Two-sided bounds for a Dirac particle in the Yukawa potential

In the continuum in three dimensions (ħ = c = 1, unit mass), the radial Dirac equations are G′ + κG/r = (1 + E − V)F and F′ − κF/r = (1 − E + V)G, with V = −0.6e^(−0.02r)/r. The less singular solution is taken at r = 0. Bound the lowest level above −1 for κ = −3 (3d5/2), κ = 2 (3d3/2) and κ = −4 (4f7/2). Errors are relative to the binding energy 1 − E.

Bounds are rounded outwards (lower ones down, upper ones up). Errors come from the printed numbers.

Eliminating F shows that Q = ∫[(G′ + κG/r)²/(1 + E − V) + (1 − E + V)G²] dr vanishes on an eigenfunction. Its denominator is positive for E > −1, as V ≤ 0. Completing the square with any guess y(r) for −F/G gives Q ≥ ∫(1 + y²)(L − E)G² dr, where L = V + (1 − y² + y′ − 2κy/r)/(1 + y²). So E ≥ inf L. Since Q falls as E rises, any G with Q < 0 at a trial energy under 1 puts a level below it (Talman's minimax). Averages are taken in G². From a simple start, and with coefficients from convex optimization, each step adds the term that does best and can be rounded and proved in interval arithmetic, with near ties going to the shorter formula. A few of the others, picked by rank, are compared with it, using unrounded and uncertified optima. The tables give L at a few radii, the lower bound's error, and the time to round and prove it. Errors are measured from the middle of a validated node count's interval.

Take κ = −3 (3d5/2). As V ≥ −0.6/r, E ≥ √(1 − (0.6/3)²) ≥ 0.9797 (102%).
1. With y = 0.102, L = V + (0.989596 + 0.612/r)/1.010404 ≥ 0.9794, tightest at r = ∞.
2. Adding r/(50 + r) removes 98% of the error. That gain would be 99% as large with e^(−0.02r) and 69% with r/√(1 + r²). With y = 0.105 − 0.0334r/(50 + r), y′ + 6y/r = 0.63/r − 0.0668(175 + 3r)/(50 + r)² and L ≥ 0.98977, tightest at r ≈ 14 and 1100.
3. Adding e^(−0.05r) removes 98% of the error. That gain would be 99.7% as large with r e^(−0.02r) and 36% with r/(4 + r²). With y = 0.1122 − 0.04195r/(50 + r) − 0.011165e^(−0.05r), y′ + 6y/r = 0.6732/r − 0.0839(175 + 3r)/(50 + r)² + 0.00055825(r − 120)e^(−0.05r)/r and L ≥ 0.9899337, tightest at r ≈ 18.
4. Adding r/√(400 + r²) removes 74% of the error. That gain would be 96% as large with e^(−0.02r) and 45% with 1/(5 + r). With y = 0.114 − 0.0425r/(50 + r) − 0.012979e^(−0.05r) − 0.00135r/√(400 + r²), y′ + 6y/r = 0.684/r − 0.085(175 + 3r)/(50 + r)² + 0.00064895(r − 120)e^(−0.05r)/r − 0.0027(1400 + 3r²)/(400 + r²)^(3/2) and L ≥ 0.9899358, tightest at r ≈ 11 and 24.
A node count gives 0.989936533 < E < 0.989936534.
step | L(6) | L(11) | L(17) | L(25) | L(40) | error | time
1 | 0.9917 | 0.9907 | 0.9899 | 0.9891 | 0.9878 | 105% | 10 ms
2 | 0.99081 | 0.98984 | 0.98980 | 0.99001 | 0.99034 | 1.7% | 0.1 s
3 | 0.9899351 | 0.9899358 | 0.9899338 | 0.9899372 | 0.9899669 | 0.028% | 0.2 s
4 | 0.98993963 | 0.98993585 | 0.98993616 | 0.98993587 | 0.9899475 | 0.0073% | 0.4 s
G = r³ e^(−0.2r) has ⟨V⟩ ≈ −0.02984862 and ⟨0.2²/(1.989957 − V)⟩ ≈ 0.01980532, whose sum is below −0.010043, so E ≤ 0.989957 (0.20%). G = r^2.86 e^(−0.186r) has ⟨V⟩ ≈ −0.028920612 and ⟨(0.14/r + 0.186)²/(1.9899377 − V)⟩ ≈ 0.018858231, whose sum is below −0.0100623, so E ≤ 0.9899377 (0.012%). The Schrödinger equation gives about 0.990111, rest mass included, which these bounds exclude even without the node count.

Take κ = 2 (3d3/2).
1. With y = −0.52 + 0.559r/√(100 + r²), y′ − 4y/r = 2.08/r − 2.236(75 + r²)/(100 + r²)^(3/2) and L ≥ 0.988, tightest at r ≈ 7.3 and 20.
2. Adding 1/(0.5 + r) removes 69% of the error. That gain would be 109% as large with r/(0.25 + r²) (which couldn't be rounded and proved). With y = −0.14 + 0.214r/√(100 + r²) − 1.54/(0.5 + r), y′ − 4y/r = 0.56/r − 0.856(75 + r²)/(100 + r²)^(3/2) + 6.16(2 + 5r)/(r(1 + 2r)²) and L ≥ 0.98908, tightest at r ≈ 20 and ∞.
3. Adding r/(50 + r) removes 91% of the error. That gain would be 95% as large with r/(400 + r²). With y = 0.116 − 0.0033r/√(100 + r²) − 2.6166/(0.5 + r) − 0.0406r/(50 + r), y′ − 4y/r = −0.464/r + 0.0132(75 + r²)/(100 + r²)^(3/2) + 10.4664(2 + 5r)/(r(1 + 2r)²) + 0.0812(75 + 2r)/(50 + r)² and L ≥ 0.98952, tightest at r ≈ 5.7 and 17.
A node count gives 0.989563205 < E < 0.989563206.
step | L(5) | L(11) | L(17) | L(25) | L(40) | error | time
1 | 0.9941 | 0.9889 | 0.9882 | 0.9885 | 0.9908 | 15% | 0.1 s
2 | 0.99577 | 0.98926 | 0.98912 | 0.98917 | 0.98980 | 4.6% | 0.2 s
3 | 0.989552 | 0.989558 | 0.989520 | 0.989582 | 0.989771 | 0.41% | 0.4 s
G = r³ e^(−0.2r) has ⟨V⟩ ≈ −0.02984862 and ⟨(5/r − 0.2)²/(1.989591 − V)⟩ ≈ 0.01943867, whose sum is below −0.010409, so E ≤ 0.989591 (0.27%). G = r^2.77 e^(−0.186r) has ⟨V⟩ ≈ −0.0301430713 and ⟨(4.77/r − 0.186)²/(1.9895638 − V)⟩ ≈ 0.0197068455, whose sum is below −0.0104362, so E ≤ 0.9895638 (0.0057%).

Take κ = −4 (4f7/2). As V ≥ −0.6/r, E ≥ √(1 − (0.6/4)²) ≥ 0.98868 (375%).
1. With y = 0.0292 + 4.85/(100 + r), y′ + 8y/r = 0.2336/r + 4.85(800 + 7r)/(r(100 + r)²) and L ≥ 0.997585, tightest at r ≈ 28.
2. Adding r e^(−0.02r) removes 98% of the error. That gain would be 99% as large with r/(2500 + r²). With y = 0.0279 + 4.767/(100 + r) + 0.00011396r e^(−0.02r), y′ + 8y/r = 0.2232/r + 4.767(800 + 7r)/(r(100 + r)²) + 0.0000022792(450 − r)e^(−0.02r) and L ≥ 0.99761725, tightest at r ≈ 21 and 45.
3. Adding e^(−0.05r) removes 91% of the error. That gain would be 96% as large with r/(10000 + r²). With y = 0.0282 + 4.865/(100 + r) + 0.000069177r e^(−0.02r) − 0.0014233e^(−0.05r), y′ + 8y/r = 0.2256/r + 4.865(800 + 7r)/(r(100 + r)²) + 0.00000138354(450 − r)e^(−0.02r) + 0.000071165(r − 160)e^(−0.05r)/r and L ≥ 0.997617788, tightest at r ≈ 22 and 48.
A node count gives 0.9976178388 < E < 0.9976178389.
step | L(10) | L(22) | L(33) | L(48) | L(70) | error | time
1 | 0.998111 | 0.997602 | 0.997593 | 0.997631 | 0.997652 | 1.4% | 0.1 s
2 | 0.9976320 | 0.99761728 | 0.99761755 | 0.99761732 | 0.99762235 | 0.025% | 0.2 s
3 | 0.997618090 | 0.997617789 | 0.997617818 | 0.997617789 | 0.997618442 | 0.0021% | 0.4 s
G = r⁴ e^(−0.13r) has ⟨V⟩ ≈ −0.01077847 and ⟨0.13²/(1.997637 − V)⟩ ≈ 0.00841468, whose sum is below −0.002363, so E ≤ 0.997637 (0.80%). G = r^3.6 e^(−0.118r) has ⟨V⟩ ≈ −0.010948873 and ⟨(0.4/r + 0.118)²/(1.997621 − V)⟩ ≈ 0.008569797, whose sum is below −0.002379, so E ≤ 0.997621 (0.13%).

Without the node counts, the best bounds above put E(2) − E(−3) between −0.000418 and −0.000372, which fixes the sign of this spin–orbit splitting, and E(−4) − E(2) between 0.008053 and 0.008101.